Bottom of the lowest band, from local energies, in a body-centred tetragonal lattice with space group I4̄m2

A particle in the infinite continuum has H = −∇² + V, where

V = 0.6 C₁ + 0.5 C₂
C₁ = cos x cos z + cos y cos z
C₂ = cos x sin z − cos y sin z

The coordinates are the phases bᵢ·r of the conventional cell's reciprocal basis, so ∇² = ∂x² + ∂y² + 0.75∂z², with energies in units of ħ²b₁²/2m. Reciprocal vectors G = (h, j, l) have integer entries with h + j + l even, and |G|² = h² + j² + 0.75l². Bound the least energy E₀, which is measured from V's mean.

Bounds are rounded outwards (lower ones down, upper ones up). Percentages come from the printed numbers.

Term by term V ≥ −(0.6×2 + 0.5×2) = −2.2, and subdividing the cell proves V ≥ v = −1.21. To improve on E₀ ≥ −1.21, write H = (∇ + ∇S)†·(∇ + ∇S) + ε, with S real and periodic. Here ε = V + ∇²S − |∇S|² is the local energy of exp(−S). The first term is nonnegative and annihilates exp(−S), so min ε ≤ E₀ ≤ max ε (Barta).

Build S from C₁ and C₂. Each symmetrized wave C below has −∇²C = tC, so its coefficient in ∇Cᵢ·∇Cⱼ is that in CᵢCⱼ times (tᵢ + tⱼ − t)/2.

wave | t | size at most
C₁ | 1.75 | 2
C₂ | 1.75 | 2
C₃ = cos x cos y | 2 | 1
C₄ = cos 2z | 3 | 1
C₅ = cos 2x + cos 2y | 4 | 2
C₆ = cos x cos y cos 2z | 5 | 1
C₇ = cos 2x cos 2z + cos 2y cos 2z | 7 | 2
C₈ = cos 2x sin 2z − cos 2y sin 2z | 7 | 2

C₁² = 1/2 + C₃ + (1/2) C₄ + (1/4) C₅ + C₆ + (1/4) C₇, so |∇C₁|² = 7/8 + (3/4) C₃ + (1/8) C₄ − (1/16) C₅ − (3/4) C₆ − (7/16) C₇
C₁C₂ = (1/4) C₈, so ∇C₁·∇C₂ = −(7/16) C₈
C₂² = 1/2 − C₃ − (1/2) C₄ + (1/4) C₅ + C₆ − (1/4) C₇, so |∇C₂|² = 7/8 − (3/4) C₃ − (1/8) C₄ − (1/16) C₅ − (3/4) C₆ + (7/16) C₇

For S = s₁C₁ + s₂C₂, ε has mean −0.875 s₁² − 0.875 s₂², and its terms include C₁ times 0.6 − 1.75 s₁ and C₂ times 0.5 − 1.75 s₂.

The coefficients 12/35 and 2/7 would make ∇²S cancel V. Tuned for a term-by-term estimate, S = 0.34 C₁ + 0.28 C₂ gives
ε = −0.16975 + 0.005 C₁ + 0.01 C₂ − 0.0279 C₃ − 0.00465 C₄ + 0.012125 C₅ + 0.1455 C₆ + 0.016275 C₇ + 0.0833 C₈.
The waves add up to at most 0.4315 in size, so E₀ ≥ −0.602.

Tuned for the true minimum, S = 0.29 C₁ + 0.23 C₂ gives
ε = −0.119875 + 0.0925 C₁ + 0.0975 C₂ − 0.0234 C₃ − 0.0039 C₄ + 0.0085625 C₅ + 0.10275 C₆ + 0.01365 C₇ + 0.0583625 C₈.
Subdivision proves −0.287 ≤ ε ≤ 0.20 everywhere.

Since min ε is concave in S, it can be maximized numerically, and then proved by subdivision. The listed waves join S in order of their terms' sizes in the last ε above. The shortfall is measured from the upper end of −0.164517 ≤ E₀ ≤ −0.164516, which Ritz's method and a Schur complement give in 750 fully symmetric functions (the ground state is positive, so it has that symmetry).

waves in S | rounded coefficients of C₁, C₂ | E₀ ≥ | relative shortfall | time
C₁ and C₂ | 0.28, 0.22 | −0.286 | 74% | 53 ms
+ C₆, C₈ | 0.32, 0.26 | −0.213 | 29% | 0.1 s
+ C₃, C₄, C₅, C₇ | 0.33, 0.26 | −0.182 | 11% | 1.8 s
+ 8 more from the previous row's ε | 0.33, 0.27 | −0.1685 | 2.4% | 0.6 s
+ 16 more from the previous row's ε | 0.33, 0.27 | −0.16511 | 0.36% | 1.2 s

Add one wave to C₁ and C₂ and optimize again. C₃ with a rounded coefficient of −0.0071 gives E₀ ≥ −0.273 (removing 11% of the shortfall), C₄ with 0.0043 gives −0.273 (11%), C₅ with −0.0070 gives −0.270 (13%), C₆ with 0.0036 gives −0.273 (11%) and C₇ with 0.0035 gives −0.273 (11%). C₈ removes little or nothing.

Second-order perturbation theory gives −0.6²×(1/2)/1.75 − 0.5²×(1/2)/1.75 ≈ −0.1743, which is provably too low, by about 5.9% of |E₀|.